A particle in a floor plan of twelve rectangles

· · A · ·
· · B C D
· E F G H
I J K L ·

The columns are 1, 2, 1, 3 and 2 wide, and the rows, from the top, 1, 1, 2 and 2 high. Bound the lowest eigenvalue λ of the continuum −∇² in the lettered region, with ψ = 0 on its walls. How much does λ rise when one rectangle is removed?

Bounds, including those on each rise, are rounded outwards (lower ones down, upper ones up). Gaps and rises come from the printed bounds.

Enlarging the region lowers λ, so the enclosing 9×6 box gives λ ≥ π²(1/81 + 1/36) ≥ 0.3960. Rounding it into a disc of the same area 37 also lowers it (Faber–Krahn), so λ ≥ 2.4048²π/37 ≥ 0.4910. Along a wall-to-wall chord of length ℓ, the kinetic energy is at least π²/ℓ² per unit probability. Summed over the axis-parallel chords through a point, 1/ℓ² is 1/64 + 1/36 = 25/576 in F; 1/49 + 1/36 = 85/1764 in K; 1/36 + 1/36 = 1/18 in B; 1/64 + 1/25 = 89/1600 in G; 1/49 + 1/25 = 74/1225 in L; 1/36 + 1/25 = 61/900 in C; and no less in A, D, E, H, I and J. So λ ≥ 25π²/576 ≥ 0.4283.

The inscribed 6×4 rectangle EFGJKL gives λ ≤ 13π²/144 ≤ 0.8911. A better trial state mixes the normalized ground states of four rectangles, each extended by zero: u₁ on EFGJKL (6×4, level 0.8911), u₂ on BCFGKL (4×5, level 1.012), u₃ on BCDFGH (6×3, level 1.371) and u₄ on EFGH (8×2, level 2.622). Where they overlap, (∫uᵢuⱼ, ∫∇uᵢ·∇uⱼ) is (0.753, 0.504) for u₁u₂; (0.268, −0.0662) for u₁u₃; (0.535, 0.412) for u₁u₄; (0.593, 0.398) for u₂u₃; (0.627, 0.343) for u₂u₄; (0.723, 0.903) for u₃u₄. These are rounded to the safe side, and ψ = 10u₁ + 3u₂ + 5u₃ − u₄ has ∫ψ² ≥ 203.078 and ∫|∇ψ|² ≤ 151.347, so λ ≤ 0.7453.

Hersch's method gives each shared edge its own number p, and adds p∫ψ² over that edge to the energy on one side and −p∫ψ² on the other, which changes nothing in total. Each rectangle then separates into intervals with these Robin coefficients at their ends (∞ at walls), and λ is at least the lowest rectangle's level. The table gives each interval's two coefficients and its ground state, with rounded constants and coordinates measured within the rectangle, and adds up the exact levels, each rounded down.

rectangle | x ends: ground state | y ends: ground state | level ≥
A | (∞, ∞): sin(πx) | (−3.05, ∞): sinh(3.04(1−y)) | 9.869 − 9.218 = 0.651
B | (∞, −0.15): sin(1.47x) | (−1.32, 3.05): sinh(1.23(1−y) + 0.43) | 2.158 − 1.505 = 0.653
C | (0.15, 0.44): cos(0.398x − 0.36) | (−0.83, ∞): sin(0.702(1−y)) | 0.158 + 0.492 = 0.650
D | (−0.44, ∞): sin(0.296(2−x)) | (−0.8, ∞): sin(0.759(1−y)) | 0.087 + 0.576 = 0.663
E | (∞, −0.49): sin(0.122x) | (0.02, ∞): sin(0.798(2−y)) | 0.014 + 0.636 = 0.650
F | (0.49, −0.15): cos(0.489x − 0.79) | (0.1, 1.32): sin(0.638(2−y) + 0.45) | 0.238 + 0.407 = 0.645
G | (0.15, 0.83): sin(0.460(3−x) + 0.51) | (0.29, 0.83): cos(0.658y − 0.42) | 0.211 + 0.432 = 0.643
H | (−0.83, ∞): sinh(0.752(2−x)) | (∞, 0.8): sin(1.10y) | −0.566 + 1.209 = 0.643
I | (∞, −1.54): sinh(1.34x) | (∞, ∞): sin(πy/2) | −1.806 + 2.467 = 0.661
J | (1.54, −0.33): sin(0.231x + 0.15) | (∞, −0.02): sin(0.772y) | 0.053 + 0.596 = 0.649
K | (0.33, −0.14): cos(0.368x − 0.73) | (∞, −0.1): sin(0.716y) | 0.135 + 0.512 = 0.647
L | (0.14, ∞): sin(0.600(3−x)) | (∞, −0.29): sin(0.538y) | 0.360 + 0.289 = 0.649

Hence λ ≥ 0.643, set by G and H. Subdividing tightens this. Each row below uses the optimal p on its grid for the lower bound, and Rayleigh–Ritz with piecewise biquadratic functions for the upper one. Graded parts grow as 1:3:5:… from both ends.

parts per side | numbers p | functions | lower | upper | gap/upper | time
1 | 15 | 31 | 0.647 | 0.693 | 6.6% | 5 ms
2 equal | 78 | 157 | 0.662 | 0.687 | 3.6% | 10 ms
4 equal | 348 | 697 | 0.673 | 0.685 | 1.8% | 30 ms
8 equal | 1464 | 2929 | 0.6785 | 0.6836 | 0.75% | 90 ms
8 graded | 1464 | 2929 | 0.6805 | 0.6832 | 0.40% | 80 ms
16 graded | 6000 | 12001 | 0.68229 | 0.68304 | 0.11% | 0.4 s

The certificate's 0.643 closes 79% of the gap between Faber–Krahn's 0.4910 and the upper bound 0.68304.

Removing a rectangle can only raise λ. The same method encloses the new level, here for seven of the rectangles, favouring the well-occupied ones, beside the (uncertified) probability that each held before. Rises are measured from [0.68229, 0.68304].

removed | probability | lower | upper | rise
D | 0.3% | 0.7024 | 0.7038 | 2.8% to 3.2%
F | 14% | 1.101 | 1.105 | 61% to 62%
G | 42% | 1.446 | 1.451 | 111% to 113%
H | 1.5% | 0.7315 | 0.7324 | 7.0% to 7.4%
J, which cuts off I | 5.4% | 0.8177 | 0.8197 | 19% to 21%
K | 8.5% | 0.9675 | 0.9710 | 41% to 43%
L | 18% | 1.233 | 1.238 | 80% to 82%